Bosons with density-assisted hopping on the plane of coupled ladders at filling 1

Each site of the infinite plane of coupled ladders (a square lattice whose horizontal bonds are, column by column, rungs and links) holds any number of bosons, n = b†b. A site has 2 leg bonds, 1 rung bond and 1 link bond.
H = −Σ_leg K_ij − ½ Σ_rung K_ij − ¼ Σ_link K_ij + Σ u_i, with K_ij = b_i†b_j + (1/8)b_i†(n_i + n_j)b_j + h.c. and u = 2n(n − 1).
Bound e, the lowest energy per site at mean density ⟨n⟩ = 1.

Bounds and percentage ranges are rounded outwards (lower ends down, upper ends up), and the tail's coefficients down. Gaps and other percentages come from the printed numbers.

Anderson's bound writes H as a sum of overlapping cluster Hamiltonians h, each at least its lowest level. A chemical potential handles the density: replacing u by v = u + 0.5n shifts e by 0.5. Each h conserves N = Σ n, so small N can be diagonalized (levels at or near the minimum are rounded down, to certified floors). For the tail of large N, h is bounded by a sum of one-site floors, since K_ij ≤ κ_i + κ_j with κ = (7/8)n + ¼n².
A leg bond has h = −K₁₂ + (4/11)(v₁ + v₂). On |1, 1⟩, |2, 0⟩ (symmetrized) it is [4/11, −9/4; −9/4, 20/11]. For N = 0…4 the lowest levels are 0, −0.818, −1.2738, −1.26, −0.782. For whole n the floor is (21/44)n² − (125/88)n ≥ n − 261/88 on each end, so h ≥ N − 261/44, which is at least −0.9319 from N = 5 on.
A rung bond has 1/2 times the h of a leg bond.
A link bond has 1/4 times the h of a leg bond.
So e ≥ −0.5 − 1.2738 + 1/2 × (−0.6369) + 1/2 × (−0.3185) ≥ −2.252.

For the star of bonds around a site, let h be 0.55u + 0.37n at the centre, plus the mean of 0.34u + 0.45n − K over its 2 leg neighbours, plus 0.08u + 0.12n − 0.25K for its rung neighbour, plus 0.03u + 0.1n − 0.125K for its link neighbour. For N = 0…8 the lowest levels are 0, −0.476, −0.75, −0.902, −0.966, −0.9667, −0.913, −0.804, −0.643, and none is below −0.429 from there to N = 13. For whole n the floor is 0.75625n² − 1.9332n ≥ 0.3n − 1.47695 on the centre, 0.215n² − 0.5525n ≥ 0.3n − 0.845 on each of 2 tips, 0.0975n² − 0.25875n ≥ 0.3n − 0.79875 on one tip and 0.02875n² − 0.069375n ≥ 0.3n − 1.18125 on one tip, so h ≥ 0.3N − 5.14695, which is at least −0.947 from N = 14 on. The stars add up to H with u replaced by u + 1.04n, so e ≥ −1.04 − 0.9667 ≥ −2.007.

Trial states bound e from above. The best Gutzwiller product of one-site states that was found has probabilities P(0), P(1), … ≈ 0.259, 0.514, 0.197, 0.028, 0.002, <0.001, … with |⟨b⟩| = 0.96. From its unrounded amplitudes, on-site energy 1.17161 and hopping −3.02556 give e ≤ −1.853. Products of clusters of 2 sites, holding 1/2 of the leg bonds, give −1.868. Those of 4 sites, holding 3/4 of the leg bonds, give −1.878.

In the table, a cluster's bonds first have equal weights within a class, each with its share of its ends. Then each u, n and bond gets its own weight. The chemical potential is optimized for every entry. Sectors up to the listed N are certified one by one, on symmetric states, which hold the lowest level by Perron–Frobenius. Gaps from the reweighted bounds to −1.878 are relative to T = 3.00, the size of the hopping energy in the cluster product.
clusters | sites | N ≤ | states in the largest sector | e ≥ (equal) | e ≥ (reweighted) | gap | seconds
bonds | 2, 2, 2 | 24 | 13 | −2.252 | −2.252 | 12% | 0.3
4-rings | 4, 4 | 10 | 76 | −2.064 | −2.062 | 6.1% | 0.3
stars | 5 | 16 | 2685 | −2.010 | −2.007 | 4.3% | 3
two 4-rings on one bond | 6, 6, 6 | 15 | 7752 | −2.003 | −1.989 | 3.7% | 6

Once averaged over the lattice's symmetries, a state has the same ⟨n⟩, ⟨u⟩ and ⟨K⟩ throughout each class, and reweighting exploits that. The optimum of the equally weighted two 4-rings on one bond has these uncertified averages (leaving out a cluster whose bonds' best weights are nearly 0, where any missing share lies):
part | averages | its best share of the class's u or K
α: 4 sites of degree 2 | ⟨n⟩ = 1.00, ⟨u⟩ = 0.977 | 0.23
β: 2 sites of degree 3 | ⟨n⟩ = 1.00, ⟨u⟩ = 1.019 | 0.43
4 leg bonds α–β | ⟨K⟩ = 2.19 | 0.66
2 rung bonds α–α | ⟨K⟩ = 2.15 | 0.12
1 rung bond β–β | ⟨K⟩ = 2.14 | 0.87
γ: 4 sites of degree 2 | ⟨n⟩ = 1.00, ⟨u⟩ = 0.953 | 0.12
δ: 2 sites of degree 3 | ⟨n⟩ = 1.00, ⟨u⟩ = 1.006 | 0.21
4 leg bonds γ–δ | ⟨K⟩ = 2.19 | 0.33
2 link bonds γ–γ | ⟨K⟩ = 2.08 | 0.12
1 link bond δ–δ | ⟨K⟩ = 2.06 | 0.86
After reweighting, ⟨u⟩ = 1.006 on sites, ⟨K⟩ = 2.19 on leg bonds, ⟨K⟩ = 2.15 on rung bonds and ⟨K⟩ = 2.15 on link bonds. Leaving the weights of n, of u or of the bonds unoptimized gives −1.993, −2.002 or −2.002. With all weights free, also making equivalent sites agree on every P(n) up to n = 4 adds nothing visible. Thus −1.989 ≤ e ≤ −1.878, and the Gutzwiller bound is too high by 0.83% to 4.6% of T.

With the hopping scaled by s, using reweighted stars:
s | e ≥ | Gutzwiller e ≤ | its largest |⟨b⟩|
1/4 | −0.132 | −0.011 | 0.46
1/2 | −0.610 | −0.457 | 0.86
3/4 | −1.276 | −1.119 | 0.93
5/4 | −2.768 | −2.625 | 0.97
As e is concave in s, the true hopping energy at s = 1 is at least (−2.768 + 1.878)/0.25 = −3.56 and at most (−1.878 + 0.61)/0.5 = −2.536.